Ground state of a quantum graph with four independent loops and four Dirichlet ends

The wires are AB, AC, AF, BD, CE, CG, DG, DH, EF, EH, FG, BO, FO, GO, HO of length 1. On each, the Hamiltonian is −d²/dx². At an end marked O, ψ = 0. At the vertices A to H, ψ is continuous and its outgoing slopes add up to zero. Bound the lowest level λ₁.

Bounds are rounded outwards (lower ones down, upper ones up), and the tabulated energies are rounded up. Gaps come from the printed bounds.

The total length is 15, and every point has two routes to O that share no wire, so rearrangement onto an interval gives λ₁ ≥ π²/225 ≥ 0.0438.

The torsion function w solves −w″ = 1. Its vertex values, named after the vertices, obey Σ(own − neighbour's)/ℓ = Σℓ/2, summed over a vertex's wires, of lengths ℓ:

6A − 2B − 2C − 2F = 3
−2A + 6B − 2D = 3
−2A + 6C − 2E − 2G = 3
−2B + 6D − 2G − 2H = 3
−2C + 6E − 2F − 2H = 3
−A − E + 4F − G = 2
−C − D − F + 4G = 2
−2D − 2E + 6H = 3

So (A, B, C, D, E, F, G, H) = (1091, 821, 1156, 976, 1091, 900, 890, 821)/264.

wire | ℓ | w, with x from the first end | maximum | ∫w | ∫w²
AB | 1 | 1091/264 − 23x/44 − x²/2 | 4.133 at A | 163/44 | 13.81
AC | 1 | 1091/264 + 197x/264 − x²/2 | 4.411 at x = 197/264 | 4.339 | 18.83
AF | 1 | 1091/264 − 59x/264 − x²/2 | 4.133 at A | 185/48 | 14.90
BD | 1 | 821/264 + 287x/264 − x²/2 | 122/33 at D | 3.487 | 12.19
CE | 1 | 289/66 + 67x/264 − x²/2 | 4.411 at x = 67/264 | 4.339 | 18.83
CG | 1 | 289/66 − 67x/132 − x²/2 | 4.379 at C | 95/24 | 15.75
DG | 1 | 122/33 + 23x/132 − x²/2 | 3.712 at x = 23/132 | 3.617 | 13.10
DH | 1 | 122/33 − 23x/264 − x²/2 | 122/33 at D | 3.487 | 12.19
EF | 1 | 1091/264 − 59x/264 − x²/2 | 4.133 at E | 185/48 | 14.90
EH | 1 | 1091/264 − 23x/44 − x²/2 | 4.133 at E | 163/44 | 13.81
FG | 1 | 75/22 + 61x/132 − x²/2 | 3.516 at x = 61/132 | 3.473 | 12.07
BO | 1 | 821/264 − 689x/264 − x²/2 | 3.110 at B | 1.638 | 3.49
FO | 1 | 75/22 − 32x/11 − x²/2 | 75/22 at F | 59/33 | 4.17
GO | 1 | 445/132 − 379x/132 − x²/2 | 3.371 at G | 1.769 | 4.08
HO | 1 | 821/264 − 689x/264 − x²/2 | 3.110 at H | 1.638 | 3.49

For a positive function, the least value of −w″/w is a lower bound (Barta), so λ₁ ≥ 1/max w ≥ 0.2267. As a trial state, w gives λ₁ ≤ ∫w/∫w² ≈ 48.65/175.6, at most 0.2771.

A bound on λ₂ comes from the trace of the Green function. Between vertices it is the inverse R of the conductance matrix, and 264R has the lower triangle

A: 175
B: 79 139
C: 104 56 184
D: 62 74 64 160
E: 76 46 104 62 175
F: 78 42 72 48 78 120
G: 61 43 80 68 61 60 118
H: 46 40 56 74 79 42 43 139

Setting ψ = 0 at all vertices lowers no level, and reduces Σ1/λₙ by T = Σℓ(Rᵤᵤ + Rᵤᵥ + Rᵥᵥ)/3 = (393 + 463 + 373 + 373 + 463 + 382 + 346 + 373 + 373 + 393 + 298 + 139 + 120 + 118 + 139)/792 = 791/132. It leaves the lowest levels π² and π². So 1/λ₁ ≤ T + 1/π², or λ₁ ≥ 0.1641, and 1/λ₂ ≤ T + 2/π² − 1/0.2771, or λ₂ ≥ 0.386.

With more digits, the energy of w is 48.6515/175.609 ≈ 0.2770445, and its variance is 15/175.609 − 0.2770445² ≈ 0.00866. Temple's bound is 0.2770445 − 0.00866/(0.386 − 0.2770445), so λ₁ ≥ 0.1975, no better than Barta's 0.2267. Each further step solves −v″ = w and replaces w by v. The table gives its energy and variance, and Temple's bound both with λ₂ ≥ 0.386 and with λ₂ ≥ 1.36, which an exact count of levels proves.

step | upper | variance | lower, with 0.386 | with 1.36 | smaller gap/upper | time so far
1 | 0.27705 | 0.00866 | 0.1975 | 0.2690 | 2.9% | <1 ms
2 | 0.275699 | 3.39×10⁻⁵ | 0.275391 | 0.275667 | 0.012% | 2 ms
3 | 0.275676561 | 9.17×10⁻⁷ | 0.27566824 | 0.27567571 | 0.00031% | 4 ms
4 | 0.275675805 | 3.4×10⁻⁸ | 0.275675496 | 0.275675773 | 1.2×10⁻⁵% | 5 ms